A lower bound worked in full for H₂SiAl, (3e, 4o)

The model geometry is planar C2v, with these bond lengths in Å: Al–Si 2.52; each Si–H 1.51. Angle: H1–Si–H2 106°. H is the Coulomb Hamiltonian of 3 electrons in the 4 natural orbitals of a ²B₁ CASSCF/def2-SVP solution, with 13 inner orbitals (8 a₁, 2 b₁, 3 b₂) kept full.

Orbitals (C2v labels; main atomic weights):
1 (a₁): on Al; Al 3s 79%, Al 3p 18%
2 (b₁): π(Al–Si); Si 3p 85%, Al 3p 14%
3 (b₂): Al 3p
4 (b₁): π*(Al–Si); Al 3p 78%, Si 3p 11%, non-valence 11%

With E_pq = Σ_σ a†_pσ a_qσ, and leaving out the constant energy of the nuclei and inner orbitals, H = Σ h_pq E_pq + ½ Σ (pq|rs)(E_pq E_rs − δ_qr E_ps). The integrals below, rounded to whole millihartrees (mEh), define this finite model, whose lower bounds say nothing about the continuum. Those not related to them by permutation symmetry are zero.
h₁₁ = −871, h₂₂ = −631, h₃₃ = −684, h₄₄ = −645, h₂₄ = −66
(11|11) = 359, (22|22) = 316, (33|33) = 373, (44|44) = 360, (11|22) = 181, (11|33) = 349, (11|44) = 343, (22|33) = 182, (22|44) = 198, (33|44) = 323
(12|12) = 6, (13|13) = 82, (14|14) = 79, (23|23) = 2, (24|24) = 24, (34|34) = 21
(11|24) = 41, (12|14) = 17, (22|24) = −35, (23|34) = 5, (24|33) = 38, (24|44) = 41

Enclose its lowest doublet energy E by a trial state and a certificate short enough to check.

Energy bounds are rounded outwards (lower ones down, upper ones up), and floors on eigenvalues and the certificate's constant are rounded down. Gaps come from the printed energies.

The determinant Φ with occupations |2100⟩ has E₀ = 2h₁₁ + h₂₂ + (11|11) + 2(11|22) − (12|12) = −1658. These orthogonal functions have its spin:
E₃₁²Φ/2, with coupling to Φ (13|13) = 82, lies −2h₁₁ + 2h₃₃ − (11|11) + (33|33) − 2(11|22) + 2(22|33) + (12|12) − (23|23) = 394 above it
E₄₁²Φ/2, with coupling to Φ (14|14) = 79, lies −2h₁₁ + 2h₄₄ − (11|11) + (44|44) − 2(11|22) + 2(22|44) + (12|12) − (24|24) = 469 above it
E₂₁E₄₁Φ, with coupling to Φ (12|14) = 17
On Φ and these, H − E₀ has the lower triangle [0; 82, 394; 79, 21, 469; 17, 5, −60, 439]. The coefficients 1, −0.19, −0.16, −0.05 give E ≤ −1658 − 30.4009/1.0642 ≤ −1686.56. Full CI, which is numerically exact, gives E ≤ −1686.603, so the correlation energy E₀ − E is 28.603 mEh.

On 3 electrons, H is a sum over pairs of K = (h + h′)/2 + v, where h and h′ act on the pair's two electrons and v is their repulsion. A doublet has on average 1.5 singlet and 1.5 triplet pairs. Each costs at least K's lowest eigenvalue for its spin (the D condition). The normalized pair 11 has 2×(−871)/2 + 359 = −512.0, and 12 has (−871 − 631)/2 + 181 ± 6. Here are K's blocks, as rounded lower triangles, each with a floor on its eigenvalues that was proved by exact elimination.
Singlet 11, 22, 24, 33, 44: [−512.0; 6.0, −315.0; 24.0, −96.2, −416.0; 82.0, 2.0, 7.1, −311.0; 79.0, 24.0, 11.3, 21.0, −285.0] ≥ −561.1
Singlet 12, 14: [−564.0; 25.0, −336.0] ≥ −566.8
Singlet 13: −346.5
Singlet 23, 34: [−473.5; 10.0, −320.5] ≥ −474.2
Triplet 12, 14: [−576.0; −9.0, −494.0] ≥ −577.0
Triplet 13: −510.5
Triplet 23: −477.5
Triplet 24: −464.0
Triplet 34: −362.5
So E ≥ −1.5×566.8 − 1.5×577.0 = −1715.7, a gap of 102% of the correlation energy.

Holes give the Q condition. The full shell has the Fock elements F₁₁ = −871 + 359 + 2×181 − 6 + 2×349 − 82 + 2×343 − 79 = 1067, F₂₂ = −631 + 316 + 2×181 − 6 + 2×182 − 2 + 2×198 − 24 = 775, F₃₃ = −684 + 373 + 2×349 − 82 + 2×182 − 2 + 2×323 − 21 = 1292, F₄₄ = −645 + 360 + 2×343 − 79 + 2×198 − 24 + 2×323 − 21 = 1319 and F₂₄ = 76, and the energy tr(h + F) = 1622. Its 5 holes have −F for h and the same repulsion, and form 4 singlet and 6 triplet pairs.
Singlet 11, 22, 24, 33, 44: [−174.5; 6.0, −71.5; 24.0, −76.4, −301.5; 82.0, 2.0, 7.1, −273.0; 79.0, 24.0, 31.1, 21.0, −299.5] ≥ −358.8
Singlet 12, 14: [−273.5; 39.0, −174.5] ≥ −287.1
Singlet 13: at least −158.8
Singlet 23, 34: [−332.8; 24.0, −308.8] ≥ −347.7
Triplet 12, 14: [−285.5; 5.0, −332.5] ≥ −333.1
Triplet 13: at least −322.8
Triplet 23, 34: [−336.8; −14.0, −350.8] ≥ −359.5
Triplet 24: −349.5
So E ≥ 1622 − 4×358.8 − 6×359.5 = −1970.2, a gap of 991%.

Subtracting squares first does better. Let γ_pq = ⟨E_pq⟩ and Γ_pq,rs = Σ_στ ⟨a†_pσ a†_qτ a_sτ a_rσ⟩ = Γ_qp,sr = Γ_rs,pq in a real state, so that ⟨H⟩ = Σ h_pq γ_pq + ½ Σ (pr|qs) Γ_pq,rs. ‖B‖² is ⟨B†B⟩ summed over any spin components, P†_pq = a†_p↑a†_q↓ + a†_q↑a†_p↓ (one term if p = q), and σ_pq = a†_p σ a_q with Pauli's matrices.
s₁ = ‖P†₁₁ + 0.17P†₃₃ + 0.15P†₄₄‖² = 1.0514 − γ₁₁ − 0.0289γ₃₃ − 0.0225γ₄₄ + 0.5Γ₁₁,₁₁ + 0.01445Γ₃₃,₃₃ + 0.01125Γ₄₄,₄₄ + 0.17Γ₁₁,₃₃ + 0.15Γ₁₁,₄₄ + 0.0255Γ₃₃,₄₄
s₂ = ‖E₁₄ + 0.17E₄₁ + 0.12E₁₂ + 0.1E₂₁‖² = 0.0389γ₁₁ + 0.0144γ₂₂ + γ₄₄ + 0.24γ₂₄ + 0.0244Γ₁₂,₂₁ + 1.0289Γ₁₄,₄₁ + 0.024Γ₁₁,₂₂ + 0.2408Γ₁₁,₂₄ + 0.34Γ₁₁,₄₄ + 0.274Γ₁₂,₄₁
s₃ = ‖σ₃₃‖² = 3γ₃₃ − 3Γ₃₃,₃₃

In ⟨H⟩ − 71.8s₁ − 128.2s₂ − 40.8s₃, these coefficients change:
constant: −1.0514×71.8 ≥ −75.5
γ₁₁: −871 + 71.8 − 0.0389×128.2 ≈ −804.19
γ₂₂: −631 − 0.0144×128.2 ≈ −632.85
γ₃₃: −684 + 0.0289×71.8 − 3×40.8 ≈ −804.32
γ₄₄: −645 + 0.0225×71.8 − 128.2 ≈ −771.58
γ₂₄: −132 − 0.24×128.2 ≈ −162.77
Γ₁₁,₁₁: 179.5 − 0.5×71.8 = 143.6
Γ₁₂,₂₁: 6 − 0.0244×128.2 ≈ 2.87
Γ₁₄,₄₁: 79 − 1.0289×128.2 ≈ −52.9
Γ₃₃,₃₃: 186.5 − 0.01445×71.8 + 3×40.8 ≈ 307.86
Γ₄₄,₄₄: 180 − 0.01125×71.8 ≈ 179.19
Γ₁₁,₂₂: 6 − 0.024×128.2 ≈ 2.92
Γ₁₁,₂₄: 34 − 0.2408×128.2 ≈ 3.13
Γ₁₁,₃₃: 82 − 0.17×71.8 ≈ 69.79
Γ₁₁,₄₄: 79 − 0.15×71.8 − 0.34×128.2 ≈ 24.64
Γ₁₂,₄₁: 34 − 0.274×128.2 ≈ −1.13
Γ₃₃,₄₄: 21 − 0.0255×71.8 ≈ 19.17
Sharing each, unrounded, among its equal moments gives new integrals, and a new K.
Singlet 11, 22, 24, 33, 44: [−516.99; 2.92, −316.85; 2.21, −107.04, −480.22; 69.79, 2.00, 7.07, −188.60; 24.64, 24.00, 0.44, 19.17, −413.20] ≥ −534.67
Singlet 12, 14: [−534.64; −0.26, −497.79] ≥ −534.65
Singlet 13: at least −373.26
Singlet 23, 34: [−534.59; 2.31, −443.95] ≥ −534.65
Triplet 12, 14: [−540.39; 0.87, −391.98] ≥ −540.40
Triplet 13: at least −537.26
Triplet 23, 34: [−538.59; 7.69, −485.95] ≥ −539.70
Triplet 24: at least −528.22
So E ≥ −75.5 − 1.5×534.67 − 1.5×540.40 ≥ −1688.11, a gap of 5.3%, and with the short trial state −1688.11 ≤ E ≤ −1686.56.

What each square buys, with the weights optimized afresh each time:
square | E ≥ with those up to it | E ≥ with all but it
s₁ | −1708.5 | −1715.6
s₂ | −1695.9 | −1700.7
s₃ | −1688.1 | −1695.9

A semidefinite program over all squares of aa, a†a† and a†a (DQG) certifies −1687.113 (a gap of 1.8%, in 0.02 s). Adding T1 and T2′, the sums of two squares of cubic operators whose three-electron terms cancel, gives −1686.604 (exact but for rounding).